Eight quantum particles joined as a cube: bounds from springs

Eight distinguishable particles of mass 1, except that number 8 has mass 10, move in the three-dimensional continuum at zero total momentum. They are bonded along 12, 14, 15, 23, 28, 34, 37, 46, 56, 58, 67, 78, and H = Σpᵢ²/2mᵢ + Σ_bonds v(r), with ħ = 1. Bound the ground-state energy E for v = −1/√r and v = r⁴.

Bounds are rounded outwards (lower ones down, upper ones up), and the constants in their formulas in the safe direction. Percentages come from the printed numbers.

If the kinetic energy is at least Σap², with each p conjugate to its bond, then E is at least the sum of the lowest levels e(a) of ap² + v. The naive split divides each particle's 1/2m equally among its bonds. Any springs kr²/2 on the bonds give a split that wastes nothing: if their ground state has ⟨r²⟩ = (3/2)D on a bond, then a = kD²/2 and p = Σₗ⟨rₗ·r⟩pₗ/⟨r²⟩ (optimized Hall–Post). In the tables D, a and e are rounded down in turn, and sums count each bond of a row. For k = 1 the normal modes' z = ω² solve (z − 2)²(z − 4)²(10z³ − 93z² + 224z − 102) = 0, and are 0.591, 2, 2, 3.05, 4, 4, 5.66, so Σω = ΣD ≈ 11.72.
bonds | naive a | D | a
12, 15, 23, 37, 56, 67 | 1/6 + 1/6 = 1/3 | 1.05280 | 0.55419
14, 34, 46 | 1/6 + 1/6 = 1/3 | 1.05698 | 0.55860
28, 58, 78 | 1/6 + 1/60 = 11/60 | 0.74485 | 0.27740

For v = −1/√r, scaling gives e(a) ≥ −0.438042/a^(1/3). The best springs obey k ∝ 1/D^(5/4), solved by iteration (0.07 s) and rounded.
bond | naive e | e at k = 1 | tuned k | D | a | e
12 (×6) | −0.6318 | −0.5333 | 0.53 | 1.3878 | 0.5103 | −0.5482
14 (×3) | −0.6318 | −0.5319 | 0.48 | 1.5004 | 0.5402 | −0.5379
28 (×3) | −0.7711 | −0.6717 | 1 | 0.8316 | 0.3457 | −0.6242
Summing over bonds gives E ≥ −7.9995 (naive), −6.8106 (k = 1) and −6.7755 (tuned k). Parabolas α + 0.0747 kr²/2 that touch v lie above it, so envelope theory gives Σα + (3/2)Σω ≤ −9.2940 + 13.6035 × √0.0747, and E ≤ −5.5759. A Gaussian with variances sD has ⟨H⟩ ≤ 3.4009/s − 9.7873/s^(1/4), so E ≤ −6.5774 at s = 1.55. Write it as exp(−ρ²/4s). Any function of this hyperradius ρ sees at most −0.64780∇² − 20.634/√ρ in 21 dimensions, the operator that reproduces those terms, so E ≤ −6.6081.
Thus −6.7755 ≤ E ≤ −6.6081. Relative to the best upper bound, the three splits fall short by 21%, 3.1% and 2.5%, and the envelope misses by 16%. Tuning the springs closes 17% of the gap left at k = 1.

For v = r⁴, scaling gives e(a) ≥ 3.79967 a^(2/3). The best springs obey k ∝ D, solved by iteration (0.07 s) and rounded.
bond | naive e | e at k = 1 | tuned k | D | a | e
12 (×6) | 1.826 | 2.5636 | 1 | 1.07084 | 0.57334 | 2.6223
14 (×3) | 1.826 | 2.5771 | 0.99 | 1.06252 | 0.55882 | 2.5778
28 (×3) | 1.226 | 1.6161 | 0.76 | 0.80984 | 0.24921 | 1.5047
Summing over bonds gives E ≥ 20.112 (naive), 27.9612 (k = 1) and 27.9813 (tuned k). Parabolas α + 3.46 kr²/2 that touch v lie below it, so envelope theory gives Σα + (3/2)Σω ≥ −7.986 + 17.140 × √3.46, and E ≥ 23.896. A Gaussian with variances sD has ⟨H⟩ ≤ 4.2853/s + 183.53 s², so E ≤ 28.336 at s = 0.227. Functions of its hyperradius see at most −0.81625∇² + 0.37998 ρ⁴ in 21 dimensions, so E ≤ 28.254.
Thus 27.9813 ≤ E ≤ 28.254. Relative to the best upper bound, the three splits fall short by 29%, 1.0% and 0.97%, and the envelope misses by 15%. Tuning the springs closes 7% of the gap left at k = 1.